Randomly cut springs in a harmonic two-sublattice square lattice: the zero-point energy

Atoms of mass 1 (A) and 2 (B) on the infinite two-sublattice square lattice (A and B sites alternate as on a chessboard) have one displacement x each. An A site (1/2 of all) has 4 neighbours, and a B site has 4 neighbours. A bond costs ½K(x_i − x_j)², with K = 1. Independently, with probability 1/5, each bond is removed.
Bound the quantum ground-state energy per atom, e, with ħ = 1.

Bounds and ranges, including those in percent, are rounded outwards (lower ends down, upper ends up). Gaps and other percentages come from the printed bounds.

Let ξ = 1 or 0 be the factor on a bond's stiffness, so that ξ_k = ⟨ξᵏ⟩ = 0.8 for every k ≥ 1. With D the force-constant matrix in mass-weighted coordinates, e = ½ tr √D per atom. This is 0.818885 to 0.818911 if every ξ = 1, and 0 if every ξ = 0. It is jointly concave in the ξ's and, as a trace norm, jointly convex in their square roots. By Jensen's inequality, the uniform crystal with ξ = 0.8 gives e ≤ 0.7325, and that with ξ = 0.64 = ⟨√ξ⟩² gives e ≥ 0.6551. The latter is also the energy of two pure domains, up to rounding.

At most μ₀ = 1 mode per atom can have ω > 0. The moments μ_k = tr Dᵏ per atom are sums over closed walks on the springs. Staying on one has the weight K(1/m_i + 1/m_j), and stepping to another at the same atom ±K/m. Using one bond j times brings a factor ξ_j:
μ₁ = 3ξ₁ = 2.4
μ₂ = (9/2)ξ₂ + (15/2)ξ₁² = 8.4
μ₃ = (27/4)ξ₃ + (135/4)ξ₁ξ₂ + (27/2)ξ₁³ = 33.912
μ₄ = (81/8)ξ₄ + (135/2)ξ₁ξ₃ + (321/8)ξ₂² + (249/2)ξ₁²ξ₂ + (59/4)ξ₁⁴ = 146.7656

Now 2e sums ω over the modes, and μ_k sums ω²ᵏ. By Hölder's inequality, e ≤ ½√(μ₀μ₁) ≤ 0.7746 and e ≥ ½√(μ₁³/μ₂) ≥ 0.6414. Polynomials that are nonnegative for ω ≥ 0 and have no odd power beyond ω, summed over the modes, do better:
(ω − 1)²(ω − 2)²(ω² + 6ω + 11) = ω⁶ − 12ω⁴ + 75ω² − 108ω + 44 ≥ 0, so 216e ≤ 44μ₀ + 75μ₁ − 12μ₂ + μ₃, or e ≤ 0.7274.
ω(ω − 1.5)²(ω − 2)²(244ω³ + 1708ω² + 4309ω + 4116) = 244ω⁸ − 3194ω⁶ + 16155.25ω⁴ − 47655ω² + 37044ω ≥ 0, so 74088e ≥ 47655μ₁ − 16155.25μ₂ + 3194μ₃ − 244μ₄, or e ≥ 0.6906.

Such polynomials with n double roots need the moments up to μ_2n, and the best roots are Gauss nodes. The moments are exact, from an expansion in the fluctuations of ξ with the listed number of terms.
n | μ_2n/μ_(2n−1) | terms | e ≥ | e ≤ | gap/upper bound | seconds from n − 1 to n
2 | 4.33 | 222 | 0.6945 | 0.7272 | 4.5% | 0.004
3 | 4.65 | 1638 | 0.7077 | 0.7212 | 1.9% | 0.009
4 | 4.83 | 11416 | 0.7121 | 0.7190 | 0.96% | 0.04
5 | 4.97 | 76856 | 0.7143 | 0.7183 | 0.56% | 0.4
6 | 5.06 | 506640 | 0.71537 | 0.71786 | 0.35% | 3
7 | 5.14 | 3294360 | 0.71598 | 0.71765 | 0.23% | 21
In all, 0.71598 ≤ e ≤ 0.71765.

The random mixture lies 9.2% to 9.6% above two pure domains. At other probabilities, with n = 6:
probability | μ₁ | μ₂ | e ≥ | e ≤ | excess over domains
0.1 | 2.7 | 10.125 | 0.76854 | 0.77037 | 4.2% to 4.6%
0.25 | 2.25 | 7.59375 | 0.6868 | 0.6900 | 11.8% to 12.4%
0.5 | 1.5 | 4.125 | 0.5165 | 0.5270 | 26.1% to 28.8%
0.75 | 0.75 | 1.59375 | 0.28558 | 0.28661 | 39.4% to 40.1%
0.9 | 0.3 | 0.525 | 0.119430 | 0.119472 | 45.84% to 45.90%